A sum of squares for a Heisenberg magnet on a graph of seven sites and eleven bonds

Site i has spin sᵢ and spin vector Sᵢ (ħ = 1). Enclose the lowest eigenvalue E₀ of
  (a) H = S₁·S₂ + S₁·S₃ + S₂·S₃ + S₂·S₄ + S₂·S₅ + S₂·S₆ + S₃·S₄ + S₃·S₅ + S₃·S₆ + S₄·S₅ + S₆·S₇, with all spins 1/2
  (b) H = S₁·S₂ + S₁·S₃ + S₂·S₃ + 2S₂·S₄ + 2S₂·S₅ + 2S₂·S₆ + 2S₃·S₄ + 2S₃·S₅ + 2S₃·S₆ + 2S₄·S₅ + 2S₆·S₇, with all spins 1/2

Bounds are rounded outwards (lower ones down, upper ones up). Percentages come from the rounded numbers as printed.

(a) The aim is to write the energy as a constant plus squares A†A, whose means cannot be negative. Write [i j] for 4Sᵢ·Sⱼ. For spins ½, [i j]² = 3 − 2[i j] and [i j][j k] + [j k][i j] = 2[i k]. H is unchanged by the site permutations (2 3) and (4 5). Average the ground state over the group that these generate, and write ≃ between operators that then have equal means. Let K = 4H ≃ 2[1 2] + [2 3] + 4[2 4] + 2[2 6] + [4 5] + [6 7], and take
  A₁ = 9 + 3[1 2] + 3[2 3] + 2[2 4] + 2[2 5] + 2[2 6]
    A₁² = 171 + 36[1 2] + 36[2 3] + 28[2 4] + 28[2 5] + 28[2 6] + 18[1 3] + 12[1 4] + 12[1 5] + 12[1 6] + 12[3 4] + 12[3 5] + 12[3 6] + 8[4 5] + 8[4 6] + 8[5 6] ≃ 171 + 54[1 2] + 36[2 3] + 80[2 4] + 40[2 6] + 24[1 4] + 12[1 6] + 8[4 5] + 16[4 6]
  A₂ = 2[1 2] + 2[1 3] + 7[1 4] + 5[1 5] − 3[4 5]
    A₂² = 273 − 8[1 2] + 8[2 3] + 28[2 4] + 20[2 5] − 12[1 2][4 5] − 8[1 3] + 28[3 4] + 20[3 5] − 12[1 3][4 5] − 128[1 4] + 52[4 5] − 92[1 5] ≃ 273 − 16[1 2] + 8[2 3] + 96[2 4] − 24[1 2][4 5] − 220[1 4] + 52[4 5]
  A₃ = 9 + 2[1 2] + 2[2 4] + 2[2 5] + [4 5]
    A₃² = 120 + 28[1 2] + 32[2 4] + 32[2 5] + 24[4 5] + 8[1 4] + 8[1 5] + 4[1 2][4 5] ≃ 120 + 28[1 2] + 64[2 4] + 24[4 5] + 16[1 4] + 4[1 2][4 5]
  A₄ = 7 + [2 6] + [3 6] + 2[6 7]
    A₄² = 67 + 12[2 6] + 12[3 6] + 20[6 7] + 2[2 3] + 4[2 7] + 4[3 7] ≃ 67 + 24[2 6] + 20[6 7] + 2[2 3] + 8[2 7]
Let W = 6A₁² + A₂² + 6A₃² + 10A₄², and compare it with the energy term by term:
operator | coefficient in W | in 240K
[1 2] | 6·54 − 16 + 6·28 = 476 | 480
[2 3] | 6·36 + 8 + 10·2 = 244 | 240
[2 4] | 6·80 + 96 + 6·64 = 960 | 960
[2 6] | 6·40 + 10·24 = 480 | 480
[4 5] | 6·8 + 52 + 6·24 = 244 | 240
[6 7] | 10·20 = 200 | 240
[1 4] | 6·24 − 220 + 6·16 = 20 | 0
[1 6] | 6·12 = 72 | 0
[4 6] | 6·16 = 96 | 0
[1 2][4 5] | −24 + 6·4 = 0 | 0
[2 7] | 10·8 = 80 | 0
1 | 6·171 + 273 + 6·120 + 10·67 = 2689 | 0
So 240K ≃ W − 2689 + 4[1 2] − 4[2 3] − 4[4 5] + 40[6 7] − 20[1 4] − 72[1 6] − 96[4 6] − 80[2 7]. As ⟨W⟩ ≥ 0 and each bracket is −3 or 1, 4E₀ ≥ (−2689 − 12 − 4 − 4 − 120 − 20 − 72 − 96 − 80)/240 = −3097/240 ≥ −12.9042.

For an upper bound, take 2a + 2b − 2c + d, where a = (1,2)(3,4)(6,7), b = (1,3)(2,5)(6,7), c = (2,4)(3,5)(6,7), d = (1,2)(3,6)(5,7) are products of singlets (↑↓ − ↓↑)/√2, with the free spin up. Between two of them, Sᵢ·Sⱼ is −3/4 or 3/4 times the overlap if their bonds link i to j in an odd or even number of steps, and otherwise 0. So
  ⟨a|H|a⟩ = (3/4)(−1 − 1 − 1) = −9/4
  ⟨a|b⟩ = 1/4, ⟨a|H|b⟩ = (3/16)(−1 − 1 + 1 − 1 − 1 − 1 − 1 + 1 − 1) = −15/16
  ⟨a|c⟩ = −1/4, ⟨a|H|c⟩ = (−3/16)(−1 − 1 + 1 − 1 − 1 − 1 − 1 + 1 − 1) = 15/16
  ⟨a|d⟩ = 1/4, ⟨a|H|d⟩ = (3/16)(−1 − 1 − 1 − 1 + 1 − 1) = −3/4
  ⟨b|H|b⟩ = (3/4)(−1 − 1 − 1) = −9/4
  ⟨b|c⟩ = −1/4, ⟨b|H|c⟩ = (−3/16)(−1 − 1 + 1 − 1 − 1 − 1 − 1 + 1 − 1) = 15/16
  ⟨b|d⟩ = 1/4, ⟨b|H|d⟩ = (3/16)(−1 − 1 + 1 − 1 − 1 − 1 − 1 − 1) = −9/8
  ⟨c|H|c⟩ = (3/4)(−1 − 1 − 1) = −9/4
  ⟨c|d⟩ = −1/4, ⟨c|H|d⟩ = (−3/16)(−1 − 1 − 1 − 1 − 1) = 15/16
  ⟨d|H|d⟩ = (3/4)(−1 − 1) = −3/2
and ⟨H⟩ = [4·(−9/4) + 8·(−15/16) − 8·(15/16) + 4·(−3/4) + 4·(−9/4) − 8·(15/16) + 4·(−9/8) + 4·(−9/4) − 4·(15/16) − 3/2]/[4 + 8·(1/4) − 8·(−1/4) + 4·(1/4) + 4 − 8·(−1/4) + 4·(1/4) + 4 − 4·(−1/4) + 1] = −249/88 ≤ −2.8295.

Hence −3.2261 ≤ E₀ ≤ −2.8295, a gap of 14% of the trial energy's depth below the spectrum's mean (at 0). Numerically (uncertified) E₀ ≈ −3.0183, so the lower bound has 52% of the slack.

(b) Average as before. Let K = 4H ≃ 2[1 2] + [2 3] + 8[2 4] + 4[2 6] + 2[4 5] + 2[6 7], and take
  A₁ = 4[2 3] + [3 6] − [4 5]
    A₁² = 54 − 32[2 3] + 8[2 6] − 8[2 3][4 5] − 2[3 6] − 2[3 6][4 5] − 2[4 5] ≃ 54 − 32[2 3] + 6[2 6] − 8[2 3][4 5] − 2[2 6][4 5] − 2[4 5]
  A₂ = [1 2] + [1 3] + 2[1 4] + 2[1 5] − [4 5]
    A₂² = 33 − 2[1 2] + 2[2 3] + 4[2 4] + 4[2 5] − 2[1 2][4 5] − 2[1 3] + 4[3 4] + 4[3 5] − 2[1 3][4 5] − 12[1 4] + 6[4 5] − 12[1 5] ≃ 33 − 4[1 2] + 2[2 3] + 16[2 4] − 4[1 2][4 5] − 24[1 4] + 6[4 5]
  A₃ = 10 + 2[1 2] + 4[2 3] + 3[2 4] + 3[2 5] + [2 6] + [4 5]
    A₃² = 220 + 32[1 2] + 48[2 3] + 48[2 4] + 48[2 5] + 18[2 6] + 36[4 5] + 16[1 3] + 12[1 4] + 12[1 5] + 4[1 6] + 4[1 2][4 5] + 24[3 4] + 24[3 5] + 8[3 6] + 8[2 3][4 5] + 6[4 6] + 6[5 6] + 2[2 6][4 5] ≃ 220 + 48[1 2] + 48[2 3] + 144[2 4] + 26[2 6] + 36[4 5] + 24[1 4] + 4[1 6] + 4[1 2][4 5] + 8[2 3][4 5] + 12[4 6] + 2[2 6][4 5]
  A₄ = 7 + [2 6] + [3 6] + 2[6 7]
    A₄² = 67 + 12[2 6] + 12[3 6] + 20[6 7] + 2[2 3] + 4[2 7] + 4[3 7] ≃ 67 + 24[2 6] + 20[6 7] + 2[2 3] + 8[2 7]
Let W = A₁² + A₂² + A₃² + 2A₄²:
operator | in W | in 20K
[1 2] | −4 + 48 = 44 | 40
[2 3] | −32 + 2 + 48 + 2·2 = 22 | 20
[2 4] | 16 + 144 = 160 | 160
[2 6] | 6 + 26 + 2·24 = 80 | 80
[4 5] | −2 + 6 + 36 = 40 | 40
[6 7] | 2·20 = 40 | 40
[2 3][4 5] | −8 + 8 = 0 | 0
[2 6][4 5] | −2 + 2 = 0 | 0
[1 2][4 5] | −4 + 4 = 0 | 0
[1 4] | −24 + 24 = 0 | 0
[1 6] | 4 | 0
[4 6] | 12 | 0
[2 7] | 2·8 = 16 | 0
1 | 54 + 33 + 220 + 2·67 = 441 | 0
So 20K ≃ W − 441 − 4[1 2] − 2[2 3] − 4[1 6] − 12[4 6] − 16[2 7]. Thus 4E₀ ≥ (−441 − 4 − 2 − 4 − 12 − 16)/20 = −23.95.

For an upper bound, take −a + 2b + c + d, where a = (1,2)(3,4)(6,7), b = (2,4)(3,5)(6,7), c = (2,5)(3,6)(4,7), d = (2,6)(3,4)(5,7). So
  ⟨a|H|a⟩ = (3/4)(−1 − 2 − 2) = −15/4
  ⟨a|b⟩ = −1/4, ⟨a|H|b⟩ = (−3/16)(−1 − 1 + 1 − 2 − 2 − 2 − 2 + 2 − 2) = 27/16
  ⟨a|c⟩ = −1/4, ⟨a|H|c⟩ = (−3/16)(−1 − 2 − 2 − 2 − 2) = 27/16
  ⟨a|d⟩ = −1/4, ⟨a|H|d⟩ = (−3/16)(−1 − 2 − 2 − 2 − 2) = 27/16
  ⟨b|H|b⟩ = (3/4)(−2 − 2 − 2) = −9/2
  ⟨b|c⟩ = 1/4, ⟨b|H|c⟩ = (3/16)(1 − 2 − 2 − 2 − 2 − 2 − 2 + 2 − 2) = −33/16
  ⟨b|d⟩ = 1/4, ⟨b|H|d⟩ = (3/16)(1 − 2 − 2 − 2 − 2 − 2 − 2 + 2 − 2) = −33/16
  ⟨c|H|c⟩ = (3/4)(−2 − 2) = −3
  ⟨c|d⟩ = 1/4, ⟨c|H|d⟩ = (3/16)(1 − 2 − 2 − 2 − 2 − 2 − 2 + 2 − 2) = −33/16
  ⟨d|H|d⟩ = (3/4)(−2 − 2) = −3
and ⟨H⟩ = [−15/4 − 4·(27/16) − 2·(27/16) − 2·(27/16) + 4·(−9/2) + 4·(−33/16) + 4·(−33/16) − 3 + 2·(−33/16) − 3]/[1 − 4·(−1/4) − 2·(−1/4) − 2·(−1/4) + 4 + 4·(1/4) + 4·(1/4) + 1 + 2·(1/4) + 1] = −495/92 ≤ −5.3804.

Hence −5.9875 ≤ E₀ ≤ −5.3804, a gap of 11% of the trial energy's depth below the spectrum's mean (at 0). Numerically E₀ ≈ −5.5978, so the lower bound has 64% of the slack.